Free energy of the spin-½ Ising ferromagnet in a tilted field on the sodalite net at T = 2

The infinite sodalite net has sites A to F in each cell (x,y,z). The bonds are A–B, A–C, A–D(1,0,0), A–E(0,0,−1), B–C(0,1,0), B–D, B–F(0,0,−1), C–E, C–F(1,0,0), D–E(0,1,0), D–F, E–F and their translates, where a bare letter means cell 0. Each site has Pauli matrices X, Y, Z, and H is the sum of −ZᵢZⱼ over bonds and −2 Xᵢ − 2 Zᵢ over sites. Bound f = −T ln tr e^(−H/T) per site.

Bounds are rounded outwards (lower ones down, upper ones up). Gaps and their scale Δ come from the printed numbers, and Δ is rounded up.

Cover the lattice with copies of a tile of N sites. The product of their Gibbs states gives Nf ≤ −T ln tr e^(−H_tile/T) + ⟨cut bonds⟩ (Gibbs–Bogoliubov). For a lower bound, put bonds related by H's symmetries in one class, and divide each coupling in the tile by the share of its class that the tiles keep. H is then the mean of that tiling's symmetric images, and as f is concave in H, Nf is at least the scaled tile's free energy.

The tile 1 = A, 2 = B, 3 = C, 4 = D, 5 = E, 6 = F has the trace e^(10.464) + e^(6.67) + 2e^(6.49) + 2e^(6.15) + e^(5.98) + … ≈ 38800, and the cut bonds add −4.2444, so f ≤ −4.2294. Scaling 1–2, 1–3, 2–4, 3–5, 4–6, 5–6 by 2 makes the trace e^(12.9989) + e^(7.66) + 2e^(7.41) + 2e^(6.92) + e^(6.67) + … ≈ 450799, so f ≥ −4.3396.

Now order the sites by z, then y, then x, then letter. Give each a shield, a few earlier sites, and let h be its bonds to earlier sites plus its field. By strong subadditivity, f is at least the mean over sites of ⟨h⟩ − T[S(site and shield) − S(shield)]. Each term alone is at least −T ln λmax(R), where R is e^(−h/T) traced over the site.
A has the earlier neighbour E(0,0,−1), and R has eigenvalues 3.386, 6.231. Its shield then grows by B(0,−1,0), F(0,0,−1), F(1,0,−1).
B has the earlier neighbours A, F(0,0,−1), and R has eigenvalues 3.086, 4.356 (×2), 9.463. Its shield then grows by A(−1,0,0), E(0,1,−1).
C has the earlier neighbours A, B(0,−1,0), and R has eigenvalues 3.086, 4.356 (×2), 9.463. Its shield then grows by D(0,−1,0), D(1,−1,0).
D has the earlier neighbours B, A(−1,0,0), and R has eigenvalues 3.086, 4.356 (×2), 9.463. Its shield then grows by C(−1,0,0), C.
E has the earlier neighbours C, D(0,−1,0), and R has eigenvalues 3.086, 4.356 (×2), 9.463. Its shield then grows by D, C(−1,0,0).
F has the earlier neighbours E, D, C(−1,0,0), and R has eigenvalues 3.386 (×4), 6.231 (×3), 14.84. Its shield then grows by E(−1,0,0).
So −(1/3) ln(6.231 × 9.463 × 9.463 × 9.463 × 9.463 × 14.84) gives f ≥ −4.51. The Markov entropy decomposition instead minimizes that mean over density matrices that agree wherever their images under H's symmetries overlap, with shields grown to k sites. Its gap to the best tiling's f ≤ −4.2294 is given relative to Δ = 2.96, the most that the best lower bound lets f lie below −T ln 2.
k | unknown averages | f ≥ | gap/Δ | time
1 | 72 | −4.3371 | 3.6% | 0.3 s
2 | 90 | −4.3366 | 3.6% | 0.2 s
3 | 311 | −4.3364 | 3.6% | 1 s
4 | 1489 | −4.3364 | 3.6% | 14 s

These are some uncertified averages in the density matrices that attain those bounds, with a dash where none of them holds the sites.
average | k = 1 | k = 2 | k = 4
⟨ZZ⟩ on A, B | 0.882 | 0.882 | 0.883
⟨X⟩ on A | 0.329 | 0.329 | 0.329
⟨Z⟩ on A | 0.937 | 0.938 | 0.939
⟨ZZ⟩ on A, B(0,−1,0) | 0.891 | 0.881 | 0.881
⟨ZZ⟩ on E(0,0,−1), B(0,−1,0) | – | 0.890 | 0.881
⟨ZZ⟩ on A, F(0,0,−1) | 0.891 | 0.891 | 0.881

For comparison, the high-temperature series −T ln 2 − 5T⁻¹ − 8T⁻² − (49/3)T⁻³ is no bound. It is set beside the bounds on f here.
T | k = 2 ≥ | tiles ≤ | series
8 | −6.367 | −6.250 | −6.327
4 | −4.571 | −4.384 | −4.778
2 | −4.337 | −4.229 | −7.928
1 | −4.332 | −4.259 | −30.026
1/2 | −4.332 | −4.260 | −173.013